# Selected configuration interaction with a rigorous bound on everything left out: 8 electrons in 6 orbitals of NCl at 1.54 Å

NCl, with its nuclei 1.54 Å apart along z. We keep 8 electrons in 6 localized ROHF/cc-pVDZ orbitals of the triplet, and freeze the other 16. Filled in the mean field: 1 = σ(N–Cl), 2 = px(Cl), 3 = py(Cl). Half filled: 4 = px(N), 5 = py(N). Empty: 6 = σ*(N–Cl). The exchange integrals (pq|pq) listed below are rounded up, to keep the repulsion positive.

H = Σ h_pq E_pq + ½ Σ (pq|rs) (E_pq E_rs − δ_qr E_ps), where E_pq = a†_p↑ a_q↑ + a†_p↓ a_q↓. It is defined by these rounded integrals, in units of 5 millihartree, with h_pq = h_qp and (pq|rs) = (qp|rs) = (rs|pq). Any others are zero.
h11 = −916, h22 = −702, h33 = −702, h44 = −682, h55 = −682, h66 = −679, h16 = −18, h24 = −29, h35 = −29
(11|11) = 149, (11|22) = 94, (11|33) = 94, (11|44) = 105, (11|55) = 105, (11|66) = 123, (22|22) = 101, (22|33) = 91, (22|44) = 72, (22|55) = 68, (22|66) = 87, (33|33) = 101, (33|44) = 68, (33|55) = 72, (33|66) = 87, (44|44) = 126, (44|55) = 114, (44|66) = 103, (55|55) = 126, (55|66) = 103, (66|66) = 115
(12|12) = 8, (13|13) = 8, (14|14) = 6, (15|15) = 6, (16|16) = 30, (23|23) = 6, (24|24) = 12, (25|25) = 2, (26|26) = 5, (34|34) = 2, (35|35) = 12, (36|36) = 5, (45|45) = 7, (46|46) = 6, (56|56) = 6
(11|16) = 11, (11|24) = 9, (11|35) = 9, (22|16) = −12, (22|24) = −9, (22|35) = −7, (33|16) = −12, (33|24) = −7, (33|35) = −9, (44|16) = 27, (44|24) = 20, (44|35) = 17, (55|16) = 27, (55|24) = 17, (55|35) = 20, (66|16) = 13, (66|24) = 7, (66|35) = 7
(12|14) = 4, (12|26) = −4, (12|46) = 4, (13|15) = 4, (13|36) = −4, (13|56) = 4, (14|26) = 1, (14|46) = 5, (15|36) = 1, (15|56) = 5, (16|24) = 14, (16|35) = 14, (23|25) = −1, (23|34) = −1, (23|45) = 2, (24|35) = 9, (25|34) = 1, (25|45) = 1, (34|45) = 1

Proved bounds are rounded outwards, and the gaps between them come from the printed numbers. Means, estimates and other approximate numbers below are rounded one at a time, so a list of them can miss its exact total in the last digit, and one that shows as zero may just be small.

Let E be the lowest energy of 8 electrons with total spin 1. Diagonalizing H among a few configurations gives an upper bound, and second-order perturbation theory estimates what the others add. The aim is to turn that estimate into a lower bound, without using any matrix element between two of the others. Write n1 = E_11, T12 = E_12 + E_21 and so on.

## A cheap bound that depends only on the occupations

Let δn = n − (2, 2, 2, 1, 1, 0), and let X_pq be δn_p for p = q and T_pq for p < q. Let W = ½ Σ (pq|rs) X_pq X_rs, summed over p ≤ q and r ≤ s. Then H − W is a one-electron operator, which is h plus the mean field's Hartree potential, less its Hartree energy and the self-interaction ½ Σ (pr|rq) E_pq:
H − W = −3600 − 135.5 δn1 − 57 δn2 − 57 δn3 − 31.5 δn4 − 31.5 δn5 + 37.5 δn6 − 3 T16 − 13.5 T24 − 13.5 T35
Completing the square on each T in W leaves a screened repulsion between the δn alone. Rounded, with its diagonal lowered until an exact Cholesky factorization shows that W − W′ is a sum of squares, it is
W′ = 70 δn1² + 46.5 δn2² + 46.5 δn3² + 45 δn4² + 45 δn5² + 54 δn6² + 101 δn1 δn2 + 101 δn1 δn3 + 89 δn1 δn4 + 89 δn1 δn5 + 117 δn1 δn6 + 85 δn2 δn3 + 87 δn2 δn4 + 81 δn2 δn5 + 93 δn2 δn6 + 81 δn3 δn4 + 87 δn3 δn5 + 93 δn3 δn6 + 82 δn4 δn5 + 90 δn4 δn6 + 90 δn5 δn6
Squaring a_p ± a_q and its adjoint shows that ±T_pq is at most n_p + n_q, at most 4 − n_p − n_q, and so at most 2. Bound each T in H − W by the first of these if the mean field puts fewer than two electrons in p and q, by the second if it puts more, and otherwise by 2. Then H ≥ M, where
M = −3633 − 135.5 δn1 − 43.5 δn2 − 43.5 δn3 − 18 δn4 − 18 δn5 + 37.5 δn6 + W′

From here on, write the occupations in a row, and measure energies from that of the mean-field determinant 222110, which is −3534. M is −99 there, so it is a poor bound by itself. But it is positive for most occupations, and only twelve of the 75 ways to occupy the orbitals with this spin have M ≤ 0:
222110: −99, 222101: −34.5, 222011: −34.5, 221210: −63, 221120: −69, 221111: −10.5, 221021: −8.5, 212210: −69, 212201: −8.5, 212120: −63, 212111: −10.5, 211220: −34

## Completing the square on the coupling

Let P project on some chosen occupations, with all their spin couplings, and Q on the rest. Take an energy L below the M of all the rest, and let D = Q (M − L) Q and C = Q H P. Then
H − L = (D + C)† D⁻¹ (D + C) + Q (H − M) Q + [P (H − L) P − C† D⁻¹ C].
The first two terms are nonnegative, so E ≥ L whenever the small matrix in brackets is. That matrix is second-order perturbation theory, with M in its denominators in place of the true energies. In each round below, the matrix in brackets was checked to be positive in exact arithmetic, and the upper bound, which is the lowest eigenvalue of PHP rounded up, was checked too. We stop if the two bounds differ by less than 1 millihartree plus 12% of the upper bound's size. Start with P as the occupations just listed.

## Round 1

P has 16 states. The upper bound is −0.32, and the highest L that works is −12.39. The lowest eigenvector x of the matrix in brackets has its main weights of about 0.97 on 222110, 0.02 on 221120 and 0.02 on 212210.
For the main occupations outside P, the table shows the length v of the part of Hx that has them, the mean energy H̄ of that part, and how much it lowers the energy of x in perturbation theory and in the bound. The table has up to ten of them, those for which its last column is largest.

| occupations | v | H̄ | M | v²/(H̄ − L) | v²/(M − L) |
| --- | --- | --- | --- | --- | --- |
| 220112 | 4.91 | 252.0 | 93 | 0.09 | 0.23 |
| 212012 | 0.78 | 178.0 | 66 | 0.00 | 0.01 |
| 202112 | 4.91 | 252.0 | 93 | 0.09 | 0.23 |
| 122111 | 11.36 | 186.3 | 81 | 0.65 | 1.38 |
| 121121 | 25.08 | 291.5 | 120 | 2.07 | 4.75 |
| 112211 | 25.08 | 291.5 | 120 | 2.07 | 4.75 |
| 111221 | 2.20 | 428.1 | 164 | 0.01 | 0.03 |
| 022112 | 29.47 | 388.0 | 275 | 2.17 | 3.02 |
| 021122 | 3.91 | 468.0 | 323 | 0.03 | 0.05 |
| 012212 | 3.91 | 468.0 | 323 | 0.03 | 0.05 |

Summed over everything outside P, with unrounded values, the energy of x is lowered by about 7.22 in perturbation theory and by 14.50 in the bound.
In the table, the difference is largest for 122111, 121121, 112211 and 022112, so move those into P.

## Round 2

P has 26 states. The upper bound is −5.56, and the highest L that works is −6.30. The lowest eigenvector x of the matrix in brackets has its main weights of about 0.97 on 222110.

Summed over everything outside P, with unrounded values, the energy of x is lowered by about 0.36 in perturbation theory and by 0.84 in the bound.
The two bounds are now close, so stop here.

## Result

So −3540.30 ≤ E ≤ −3539.56 is proved for this Hamiltonian. The window is 0.74 wide (about 3.7 millihartree), against the 5.56 by which the upper bound lies below the mean-field determinant. Diagonalizing in floating point gives E ≈ −3539.83, which isn't part of the proof.

# The same method for 6 electrons in 6 orbitals of oxirene

Oxirene (C₂H₂O, SMILES C1=CO1, with its heavy atoms numbered from the left). Bond lengths in Å: C1–C2 1.27; C2–O 1.47; C1–O 1.46; C1–H4 1.05. We keep 6 electrons in 6 localized RHF/6-31G orbitals, and freeze the other 16. Filled in the mean field: 1 = σ(C1–H4), 2 = sp(C1) − sp(C2) + p(O), 3 = π(C1–C2). Empty: 4 = σ*(C1–O), 5 = π*(C1–C2), 6 = σ*(C1–H4). The exchange integrals (pq|pq) listed below are rounded up, to keep the repulsion positive.

H = Σ h_pq E_pq + ½ Σ (pq|rs) (E_pq E_rs − δ_qr E_ps), where E_pq = a†_p↑ a_q↑ + a†_p↓ a_q↓. It is defined by these rounded integrals, in millihartree, with h_pq = h_qp and (pq|rs) = (qp|rs) = (rs|pq). Any others are zero.
h11 = −2819, h22 = −2455, h33 = −2338, h44 = −2191, h55 = −2093, h66 = −1806, h12 = −84, h14 = −37, h16 = −268, h24 = −138, h26 = −6, h35 = −240, h46 = −48
(11|11) = 705, (11|22) = 302, (11|33) = 380, (11|44) = 438, (11|55) = 408, (11|66) = 662, (22|22) = 613, (22|33) = 348, (22|44) = 537, (22|55) = 358, (22|66) = 294, (33|33) = 474, (33|44) = 412, (33|55) = 481, (33|66) = 364, (44|44) = 634, (44|55) = 427, (44|66) = 425, (55|55) = 507, (55|66) = 389, (66|66) = 678
(12|12) = 9, (13|13) = 24, (14|14) = 33, (15|15) = 35, (16|16) = 158, (23|23) = 7, (24|24) = 87, (25|25) = 11, (26|26) = 11, (34|34) = 16, (35|35) = 149, (36|36) = 14, (45|45) = 18, (46|46) = 24, (56|56) = 21
(11|12) = −13, (11|14) = −18, (11|16) = 22, (11|24) = 75, (11|26) = 30, (11|35) = 134, (11|46) = −7, (22|12) = 18, (22|14) = 33, (22|16) = 51, (22|24) = −82, (22|26) = −31, (22|46) = 11, (33|12) = 7, (33|14) = −1, (33|16) = 80, (33|24) = 46, (33|26) = −4, (33|46) = −16, (44|12) = 16, (44|14) = 26, (44|16) = 103, (44|24) = −6, (44|26) = −12, (44|35) = 85, (44|46) = −2, (55|12) = 9, (55|14) = 2, (55|16) = 90, (55|24) = 52, (55|26) = −2, (55|46) = −14, (66|12) = −16, (66|14) = −18, (66|16) = −19, (66|24) = 70, (66|26) = 32, (66|35) = 124, (66|46) = −8
(12|14) = 15, (12|16) = 14, (12|24) = 4, (12|26) = 1, (12|46) = 8, (13|15) = 27, (13|23) = 4, (13|25) = 4, (13|34) = 7, (13|36) = 16, (13|45) = 8, (13|56) = 19, (14|16) = 4, (14|24) = −3, (14|26) = 5, (14|35) = 1, (14|46) = 22, (15|23) = 4, (15|25) = 8, (15|34) = 9, (15|36) = 19, (15|45) = 11, (15|56) = 24, (16|24) = 25, (16|26) = −13, (16|35) = 39, (16|46) = −14, (23|34) = 6, (23|36) = 3, (23|45) = 6, (23|56) = 3, (24|26) = 16, (24|35) = 30, (24|46) = −6, (25|34) = 8, (25|36) = 3, (25|45) = 10, (25|56) = 5, (26|35) = 11, (26|46) = 8, (34|36) = 4, (34|45) = 16, (34|56) = 7, (36|45) = 5, (36|56) = 16, (45|56) = 8

Let E be the lowest energy of 6 electrons with total spin 0.

## A cheap bound that depends only on the occupations

Let δn = n − (2, 2, 2, 0, 0, 0), and let X_pq be δn_p for p = q and T_pq for p < q. Let W = ½ Σ (pq|rs) X_pq X_rs, summed over p ≤ q and r ≤ s. Then H − W is a one-electron operator, which is h plus the mean field's Hartree potential, less its Hartree energy and the self-interaction ½ Σ (pr|rq) E_pq:
H − W = −9906 − 527 δn1 − 298 δn2 − 276 δn3 + 177 δn4 + 30.5 δn5 + 381 δn6 − 60.5 T12 − 17 T14 + 5 T16 − 35.5 T24 − 24.5 T26 − 1.5 T35 − 83 T46
Completing the square on each T in W leaves a screened repulsion between the δn alone. Rounded, with its diagonal lowered until an exact Cholesky factorization shows that W − W′ is a sum of squares, it is
W′ = 244 δn1² + 214.5 δn2² + 203 δn3² + 245.5 δn4² + 211.5 δn5² + 230 δn6² + 420 δn1 δn2 + 361 δn1 δn3 + 408 δn1 δn4 + 383 δn1 δn5 + 453 δn1 δn6 + 359 δn2 δn3 + 437 δn2 δn4 + 373 δn2 δn5 + 422 δn2 δn6 + 373 δn3 δn4 + 407 δn3 δn5 + 360 δn3 δn6 + 385 δn4 δn5 + 414 δn4 δn6 + 383 δn5 δn6
Squaring a_p ± a_q and its adjoint shows that ±T_pq is at most n_p + n_q, at most 4 − n_p − n_q, and so at most 2. Bound each T in H − W by the first of these if the mean field puts fewer than two electrons in p and q, by the second if it puts more, and otherwise by 2. Then H ≥ M, where
M = −10073 − 466.5 δn1 − 237.5 δn2 − 276 δn3 + 94 δn4 + 30.5 δn5 + 298 δn6 + W′

From here on, write the occupations in a row, and measure energies from that of the mean-field determinant 222000, which is −9392. M is −681 there, so it is a poor bound by itself. But it is positive for most occupations, and only 13 of the 141 ways to occupy the orbitals with this spin have M ≤ 0:
222000: −681, 221100: −235.5, 221010: −367, 221001: −34, 220020: −38, 212100: −326.5, 212010: −360, 212001: −123, 211110: −14.5, 211020: −44, 202110: −1.5, 122100: −39, 122010: −111.5

## Completing the square on the coupling

In each round below, the matrix in brackets was checked to be positive in exact arithmetic, and the upper bound, which is the lowest eigenvalue of PHP rounded up, was checked too. Start with P as the occupations just listed.

## Round 1

P has 14 states. The upper bound is −34.4, and the highest L that works is −118.4. The lowest eigenvector x of the matrix in brackets has its main weights of about 0.95 on 222000 and 0.04 on 220020.

| occupations | v | H̄ | M | v²/(H̄ − L) | v²/(M − L) |
| --- | --- | --- | --- | --- | --- |
| 211011 | 23.7 | 1365 | 200 | 0.4 | 1.8 |
| 202200 | 94.4 | 1283 | 74 | 6.4 | 46.3 |
| 202101 | 28.5 | 1712 | 215.5 | 0.4 | 2.4 |
| 202020 | 11.1 | 1238 | 67 | 0.1 | 0.7 |
| 121110 | 16.5 | 1078 | 265 | 0.2 | 0.7 |
| 121011 | 59.7 | 1331 | 419.5 | 2.5 | 6.6 |
| 112101 | 49.7 | 1711 | 463 | 1.4 | 4.2 |
| 022200 | 29.8 | 2113 | 766 | 0.4 | 1.0 |
| 022020 | 29.7 | 1628 | 603 | 0.5 | 1.2 |
| 022002 | 153.7 | 1919 | 932 | 11.6 | 22.5 |

Summed over everything outside P, with unrounded values, the energy of x is lowered by about 25.2 in perturbation theory and by 90.9 in the bound.
In the table, the difference is largest for 202200 and 022002, so move those into P.

## Round 2

P has 16 states. The upper bound is −51.8, and the highest L that works is −77.8. The lowest eigenvector x of the matrix in brackets has its main weights of about 0.94 on 222000 and 0.04 on 220020.

| occupations | v | H̄ | M | v²/(H̄ − L) | v²/(M − L) |
| --- | --- | --- | --- | --- | --- |
| 211011 | 27.7 | 1383 | 200 | 0.5 | 2.8 |
| 202101 | 43.7 | 1712 | 215.5 | 1.1 | 6.5 |
| 201210 | 24.1 | 1757 | 384 | 0.3 | 1.3 |
| 200220 | 33.8 | 1952 | 709 | 0.6 | 1.5 |
| 121011 | 56.5 | 1271 | 419.5 | 2.4 | 6.4 |
| 112101 | 37.4 | 1704 | 463 | 0.8 | 2.6 |
| 112002 | 30.4 | 1889 | 667.5 | 0.5 | 1.2 |
| 022200 | 28.7 | 2113 | 766 | 0.4 | 1.0 |
| 022020 | 27.8 | 1628 | 603 | 0.5 | 1.1 |
| 020022 | 43.8 | 2560 | 1579 | 0.7 | 1.2 |

Summed over everything outside P, with unrounded values, the energy of x is lowered by about 8.9 in perturbation theory and by 29.6 in the bound.
In the table, the difference is largest for 211011, 202101, 121011 and 112101, so move those into P.

## Round 3

P has 23 states. The upper bound is −55.9, and the highest L that works is −67.0. The lowest eigenvector x of the matrix in brackets has its main weights of about 0.94 on 222000 and 0.04 on 220020.

| occupations | v | H̄ | M | v²/(H̄ − L) | v²/(M − L) |
| --- | --- | --- | --- | --- | --- |
| 202020 | 8.4 | 1238 | 67 | 0.1 | 0.5 |
| 202002 | 13.2 | 2555 | 480 | 0.1 | 0.3 |
| 201210 | 21.9 | 1757 | 384 | 0.3 | 1.1 |
| 200220 | 32.5 | 1952 | 709 | 0.5 | 1.4 |
| 121110 | 20.9 | 1064 | 265 | 0.4 | 1.3 |
| 112020 | 11.3 | 1085 | 296.5 | 0.1 | 0.4 |
| 112002 | 27.4 | 1889 | 667.5 | 0.4 | 1.0 |
| 022200 | 29.4 | 2113 | 766 | 0.4 | 1.0 |
| 022020 | 28.6 | 1628 | 603 | 0.5 | 1.2 |
| 020022 | 48.4 | 2560 | 1579 | 0.9 | 1.4 |

Summed over everything outside P, with unrounded values, the energy of x is lowered by about 4.4 in perturbation theory and by 11.8 in the bound.
In the table, the difference is largest for 202020, 202002, 201210, 200220, 121110, 112020, 112002, 022200, 022020 and 020022, so move those into P.

## Round 4

P has 34 states. The upper bound is −59.1, and the highest L that works is −61.3. The lowest eigenvector x of the matrix in brackets has its main weights of about 0.94 on 222000 and 0.04 on 220020.

Summed over everything outside P, with unrounded values, the energy of x is lowered by about 0.9 in perturbation theory and by 2.2 in the bound.
The two bounds are now close, so stop here.

## Result

So −9453.3 ≤ E ≤ −9451.1 is proved for this Hamiltonian. The window is 2.2 millihartree wide, against the 59.1 by which the upper bound lies below the mean-field determinant. Diagonalizing in floating point gives E ≈ −9452.0, which isn't part of the proof.

# The same method for 6 electrons in 6 orbitals of oxirene with its C1–O bond stretched to 1.70 Å

Oxirene (C₂H₂O, SMILES C1=CO1, with its heavy atoms numbered from the left), with its C1–O bond stretched from 1.46 to 1.70 Å. Bond lengths in Å: C1–C2 1.28; C1–H4 1.05. We keep 6 electrons in 6 localized RHF/6-31G orbitals, and freeze the other 16. Filled in the mean field: 1 = σ(C1–H4), 2 = p(C1) + p(O), 3 = π(C1–C2). Empty: 4 = σ*(C1–O), 5 = π*(C1–C2), 6 = σ*(C1–H4). The exchange integrals (pq|pq) listed below are rounded up, to keep the repulsion positive.

H = Σ h_pq E_pq + ½ Σ (pq|rs) (E_pq E_rs − δ_qr E_ps), where E_pq = a†_p↑ a_q↑ + a†_p↓ a_q↓. It is defined by these rounded integrals, in millihartree, with h_pq = h_qp and (pq|rs) = (qp|rs) = (rs|pq). Any others are zero.
h11 = −2852, h22 = −2349, h33 = −2353, h44 = −2296, h55 = −2012, h66 = −1822, h12 = −70, h14 = −59, h16 = −257, h24 = −182, h26 = −12, h35 = −237, h46 = −32
(11|11) = 704, (11|22) = 293, (11|33) = 405, (11|44) = 465, (11|55) = 375, (11|66) = 662, (22|22) = 608, (22|33) = 331, (22|44) = 472, (22|55) = 354, (22|66) = 278, (33|33) = 477, (33|44) = 432, (33|55) = 468, (33|66) = 382, (44|44) = 573, (44|55) = 418, (44|66) = 439, (55|55) = 502, (55|66) = 354, (66|66) = 685
(12|12) = 11, (13|13) = 31, (14|14) = 45, (15|15) = 30, (16|16) = 158, (23|23) = 5, (24|24) = 115, (25|25) = 7, (26|26) = 6, (34|34) = 17, (35|35) = 139, (36|36) = 17, (45|45) = 14, (46|46) = 27, (56|56) = 17
(11|12) = −1, (11|14) = −8, (11|16) = 23, (11|24) = 101, (11|26) = 11, (11|35) = 131, (11|46) = −5, (22|12) = 12, (22|14) = 34, (22|16) = 44, (22|24) = −114, (22|26) = −7, (22|35) = −10, (22|46) = 16, (33|12) = 4, (33|14) = 5, (33|16) = 86, (33|24) = 61, (33|26) = 1, (33|35) = 24, (33|46) = −6, (44|12) = 12, (44|14) = 22, (44|16) = 105, (44|24) = 32, (44|26) = 3, (44|35) = 78, (44|46) = 6, (55|12) = 4, (55|14) = 7, (55|16) = 79, (55|24) = 40, (55|26) = −1, (55|35) = −32, (55|46) = −4, (66|12) = −3, (66|14) = −8, (66|16) = −26, (66|24) = 93, (66|26) = 12, (66|35) = 121, (66|46) = −5
(12|14) = 21, (12|16) = 4, (12|24) = 3, (12|26) = 6, (12|35) = 1, (12|46) = 14, (13|15) = 29, (13|23) = 2, (13|25) = 2, (13|34) = 6, (13|36) = 20, (13|45) = 5, (13|56) = 20, (14|16) = −1, (14|24) = −4, (14|26) = 12, (14|35) = −2, (14|46) = 30, (15|23) = 2, (15|25) = 3, (15|34) = 6, (15|36) = 19, (15|45) = 6, (15|56) = 20, (16|24) = 31, (16|26) = −5, (16|35) = 37, (16|46) = −9, (23|25) = 2, (23|34) = 8, (23|36) = 2, (23|45) = 6, (23|56) = 2, (24|26) = 9, (24|35) = 46, (24|46) = −4, (25|34) = 6, (25|36) = 2, (25|45) = 6, (25|56) = 2, (26|35) = 4, (26|46) = 11, (34|36) = 4, (34|45) = 13, (34|56) = 4, (35|46) = −2, (36|45) = 3, (36|56) = 16, (45|56) = 4

Let E be the lowest energy of 6 electrons with total spin 0.

## A cheap bound that depends only on the occupations

Let δn = n − (2, 2, 2, 0, 0, 0), and let X_pq be δn_p for p = q and T_pq for p < q. Let W = ½ Σ (pq|rs) X_pq X_rs, summed over p ≤ q and r ≤ s. Then H − W is a one-electron operator, which is h plus the mean field's Hartree potential, less its Hartree energy and the self-interaction ½ Σ (pr|rq) E_pq:
H − W = −9831 − 537.5 δn1 − 261 δn2 − 270 δn3 + 46.5 δn4 + 27.5 δn5 + 367 δn6 − 43.5 T12 − 7 T14 + 12.5 T16 − 68 T24 − 6.5 T26 + 27 T35 − 30.5 T46
Completing the square on each T in W leaves a screened repulsion between the δn alone. Rounded, with its diagonal lowered until an exact Cholesky factorization shows that W − W′ is a sum of squares, it is
W′ = 261.5 δn1² + 212.5 δn2² + 200 δn3² + 232 δn4² + 207 δn5² + 245 δn6² + 387 δn1 δn2 + 361 δn1 δn3 + 403 δn1 δn4 + 389 δn1 δn5 + 484 δn1 δn6 + 350 δn2 δn3 + 426 δn2 δn4 + 361 δn2 δn5 + 387 δn2 δn6 + 365 δn3 δn4 + 398 δn3 δn5 + 361 δn3 δn6 + 377 δn4 δn5 + 407 δn4 δn6 + 390 δn5 δn6
Squaring a_p ± a_q and its adjoint shows that ±T_pq is at most n_p + n_q, at most 4 − n_p − n_q, and so at most 2. Bound each T in H − W by the first of these if the mean field puts fewer than two electrons in p and q, by the second if it puts more, and otherwise by 2. Then H ≥ M, where
M = −10073 − 494 δn1 − 217.5 δn2 − 270 δn3 + 16 δn4 + 27.5 δn5 + 336.5 δn6 + W′

From here on, write the occupations in a row, and measure energies from that of the mean-field determinant 222000, which is −9297. M is −776 there, so it is a poor bound by itself. But it is positive for most occupations, and only 17 of the 141 ways to occupy the orbitals with this spin have M ≤ 0:
222000: −776, 221100: −423, 221010: −469.5, 221001: −85.5, 220110: −102.5, 220020: −145, 212100: −524, 212010: −472.5, 212001: −151.5, 211200: −148, 211110: −216.5, 211020: −161, 202200: −235, 202110: −205.5, 202020: −52, 122100: −175.5, 122010: −175

## Completing the square on the coupling

In each round below, the matrix in brackets was checked to be positive in exact arithmetic, and the upper bound, which is the lowest eigenvalue of PHP rounded up, was checked too. Start with P as the occupations just listed.

## Round 1

P has 18 states. The upper bound is −45.1, and the highest L that works is −111.7. The lowest eigenvector x of the matrix in brackets has its main weights of about 0.87 on 222000, 0.02 on 221010, 0.03 on 220020, 0.02 on 211110 and 0.05 on 202200.

| occupations | v | H̄ | M | v²/(H̄ − L) | v²/(M − L) |
| --- | --- | --- | --- | --- | --- |
| 211011 | 18.1 | 1260 | 173 | 0.2 | 1.2 |
| 202101 | 37.3 | 1619 | 119.5 | 0.8 | 6.0 |
| 201210 | 85.4 | 1458 | 73.5 | 4.6 | 39.4 |
| 200220 | 63.4 | 1610 | 400 | 2.3 | 7.9 |
| 121110 | 16.4 | 1063 | 115 | 0.2 | 1.2 |
| 121011 | 52.0 | 1289 | 384.5 | 1.9 | 5.4 |
| 112101 | 42.1 | 1445 | 333 | 1.1 | 4.0 |
| 022200 | 37.7 | 1625 | 606 | 0.8 | 2.0 |
| 022020 | 28.2 | 1766 | 585 | 0.4 | 1.1 |
| 022002 | 147.3 | 1927 | 975 | 10.6 | 20.0 |

Summed over everything outside P, with unrounded values, the energy of x is lowered by about 25.7 in perturbation theory and by 94.5 in the bound.
In the table, the difference is largest for 201210 and 022002, so move those into P.

## Round 2

P has 20 states. The upper bound is −57.9, and the highest L that works is −88.4. The lowest eigenvector x of the matrix in brackets has its main weights of about 0.91 on 222000, 0.04 on 220020 and 0.02 on 202200.

| occupations | v | H̄ | M | v²/(H̄ − L) | v²/(M − L) |
| --- | --- | --- | --- | --- | --- |
| 211011 | 17.4 | 1251 | 173 | 0.2 | 1.2 |
| 210120 | 25.1 | 1140 | 109 | 0.5 | 3.2 |
| 202101 | 35.0 | 1619 | 119.5 | 0.7 | 5.9 |
| 200220 | 45.1 | 1610 | 400 | 1.2 | 4.2 |
| 122001 | 12.5 | 1089 | 77 | 0.1 | 0.9 |
| 121110 | 14.0 | 1022 | 115 | 0.2 | 1.0 |
| 121011 | 53.9 | 1256 | 384.5 | 2.2 | 6.1 |
| 112101 | 49.9 | 1477 | 333 | 1.6 | 5.9 |
| 022200 | 35.6 | 1625 | 606 | 0.7 | 1.8 |
| 020022 | 41.6 | 2610 | 1610 | 0.6 | 1.0 |

Summed over everything outside P, with unrounded values, the energy of x is lowered by about 9.9 in perturbation theory and by 36.3 in the bound.
In the table, the difference is largest for 210120, 202101, 200220, 121011, 112101 and 022200, so move those into P.

## Round 3

P has 28 states. The upper bound is −64.0, and the highest L that works is −72.4. The lowest eigenvector x of the matrix in brackets has its main weights of about 0.93 on 222000 and 0.03 on 220020.

Summed over everything outside P, with unrounded values, the energy of x is lowered by about 3.0 in perturbation theory and by 8.7 in the bound.
The two bounds are now close, so stop here.

## Result

So −9369.4 ≤ E ≤ −9361.0 is proved for this Hamiltonian. The window is 8.4 millihartree wide, against the 64 by which the upper bound lies below the mean-field determinant. Diagonalizing in floating point gives E ≈ −9363.9, which isn't part of the proof.